Random springs in a harmonic square-kagome lattice: the zero-point energy

Atoms of mass 1 on the infinite square-kagome lattice (a square array of squares of A sites, whose facing sides form triangles with a shared tip B) have one displacement x each. An A site (2/3 of all) has 2 square bonds and 2 tip bonds, and a B site has 4 tip bonds. A bond costs ½K(x_i − x_j)², with K = 1 (square) and 2 (tip). Independently, with probability 1/2, each bond has its stiffness multiplied by 3.
Bound the quantum ground-state energy per atom, e, with ħ = 1.

Bounds and ranges, including those in percent, are rounded outwards (lower ends down, upper ends up). Gaps and other percentages come from the printed bounds.

Let ξ = 1 or 3 be the factor on a bond's stiffness, so that ξ_k = ⟨ξᵏ⟩ = 2, 5, 14, 41. With D the force-constant matrix in mass-weighted coordinates, e = ½ tr √D per atom. This is 1.22530 to 1.22535 if every ξ = 1, and 2.12228 to 2.12236 if every ξ = 3. It is jointly concave in the ξ's and, as a trace norm, jointly convex in their square roots. By Jensen's inequality, the uniform crystal with ξ = 2 gives e ≤ 1.7329, and that with ξ = 1.866 ≤ ⟨√ξ⟩² gives e ≥ 1.6737. The latter is also the energy of two pure domains, up to rounding.

At most μ₀ = 1 mode per atom can have ω > 0. The moments μ_k = tr Dᵏ per atom are sums over closed walks on the springs. Staying on one has the weight K(1/m_i + 1/m_j), and stepping to another at the same atom ±K/m. Using one bond j times brings a factor ξ_j:
μ₁ = (20/3)ξ₁ = 40/3
μ₂ = 24ξ₂ + (100/3)ξ₁² = 760/3
μ₃ = (272/3)ξ₃ + 360ξ₁ξ₂ + 96ξ₁³ = 16912/3
μ₄ = 352ξ₄ + (5440/3)ξ₁ξ₃ + 972ξ₂² + 2392ξ₁²ξ₂ − 20ξ₁⁴ = 411076/3

Now 2e sums ω over the modes, and μ_k sums ω²ᵏ. By Hölder's inequality, e ≤ ½√(μ₀μ₁) ≤ 1.8258 and e ≥ ½√(μ₁³/μ₂) ≥ 1.5294. Polynomials that are nonnegative for ω ≥ 0 and have no odd power beyond ω, summed over the modes, do better:
(ω − 3)²(ω − 5)²(ω² + 16ω + 79) = ω⁶ − 83ω⁴ + 3811ω² − 15360ω + 17775 ≥ 0, so 30720e ≤ 17775μ₀ + 3811μ₁ − 83μ₂ + μ₃, or e ≤ 1.7318.
ω(ω − 3)²(ω − 5)²(79ω³ + 1264ω² + 7201ω + 15360) = 79ω⁸ − 5597ω⁶ + 145549ω⁴ − 2066175ω² + 3456000ω ≥ 0, so 6912000e ≥ 2066175μ₁ − 145549μ₂ + 5597μ₃ − 79μ₄, or e ≥ 1.6498.

Such polynomials with n double roots need the moments up to μ_2n, and the best roots are Gauss nodes. The moments are exact, from an expansion in the fluctuations of ξ with the listed number of terms.
n | μ_2n/μ_(2n−1) | terms | e ≥ | e ≤ | gap/upper bound | seconds from n − 1 to n
2 | 24.3 | 199 | 1.652 | 1.728 | 4.4% | 0.002
3 | 26.7 | 1297 | 1.682 | 1.713 | 1.8% | 0.004
4 | 28.1 | 8041 | 1.6928 | 1.7084 | 0.91% | 0.02
5 | 29.1 | 47801 | 1.6978 | 1.7066 | 0.52% | 0.1
6 | 29.8 | 278660 | 1.7004 | 1.7058 | 0.32% | 0.9
7 | 30.3 | 1600800 | 1.7017 | 1.7054 | 0.22% | 8
In all, 1.7017 ≤ e ≤ 1.7054.

The random mixture lies 1.6% to 1.9% above two pure domains. At other probabilities, with n = 6:
probability | μ₁ | μ₂ | e ≥ | e ≤ | excess over domains
0.1 | 8 | 91.2 | 1.3217 | 1.3276 | 0.5% to 1.0%
0.25 | 10 | 147 | 1.4680 | 1.4742 | 1.2% to 1.8%
0.75 | 50/3 | 1129/3 | 1.9174 | 1.9219 | 1.0% to 1.3%
0.9 | 56/3 | 6872/15 | 2.0405 | 2.0444 | 0.3% to 0.6%